Delsarte–Yudin bounds for 8 pure states on ℂP³ with the Yukawa repulsion exp(−2.5r)/r

N = 8 pure states of a system with 4 levels act as classical particles. Unit vectors x and y have the distance r = √(1 − |⟨x,y⟩|²). The energy E sums exp(−2.5r)/r over all 28 pairs, and E₀ is its minimum.

Bounds are rounded outwards (lower ones down, upper ones up). Gaps come from the printed bounds.

Write exp(−2.5r)/r as f(t), with t = |⟨x,y⟩|². The zonal polynomials of ℂP³ are P₁ = (4t − 1)/3, P₂ = (15t² − 10t + 1)/6, P₃ = (56t³ − 63t² + 18t − 1)/10, P₄ = (210t⁴ − 336t³ + 168t² − 28t + 1)/15, … By the addition theorem, each structure factor S_k = 1 + (1/4) Σ_pairs P_k(t) is a sum of squares. For h = Σ c_k P_k,
E = 32 c₀ − 4 h(1) + Σ_pairs (f − h) + 4 Σ_(k≥1) c_k S_k,
so E₀ ≥ 32 c₀ − 4 h(1) if h ≤ f and c₁, c₂, … ≥ 0.

Where should h touch f? The uniform moments are ⟨t^j⟩ = 1/4, 1/10, … If S₁ to S_m vanished, a particle's 7 partners would have Σ t^j = 8⟨t^j⟩ − 1 = 1, −1/5, … up to j = m. Rule m, the Gauss or Radau quadrature for these sums, puts w partners at each root t of a polynomial. As f's derivatives are nonnegative, its Hermite interpolant there is an h ≤ f. Each has c_k ≥ 0, and proves E₀ ≥ 4 Σ w f. The last column is the rule's own 1 + Σ w P_(m+1)(t), which no real configuration can make negative. All entries are calculated from the unrounded t and w.
m | polynomial | t (w) | f(t) | lower bound | S_(m+1)
1 | 7t − 1 | 1/7 (7) | 0.1067 | 2.98837451 | 0.86
At m = 2, the rule has a root outside (0, 1). Rule 1 has S₃ = 1.3, S₄ = 0.78, S₅ = 1.1, S₆ = 1.0, S₇ = 0.94, and nothing negative up to k = 12, so by duality those degrees add nothing.

The best of 1000 numerical descents has, numerically, the same distances around every particle. Its pairs lie at t = 1/7 (×28), where f = 0.1067. Its verified energy gives 2.98837451 ≤ E₀ ≤ 2.98837452. Random positions average 4.493, so the correlation energy (the amount that the upper bound saves) is 1.505. Relative to the correlation energy, the gap is under 10⁻⁵% at degree 1.

This configuration is thus optimal to the accuracy shown. Numerically it has S₁ = 0, S₂ = 0.857, S₃ = 1.31.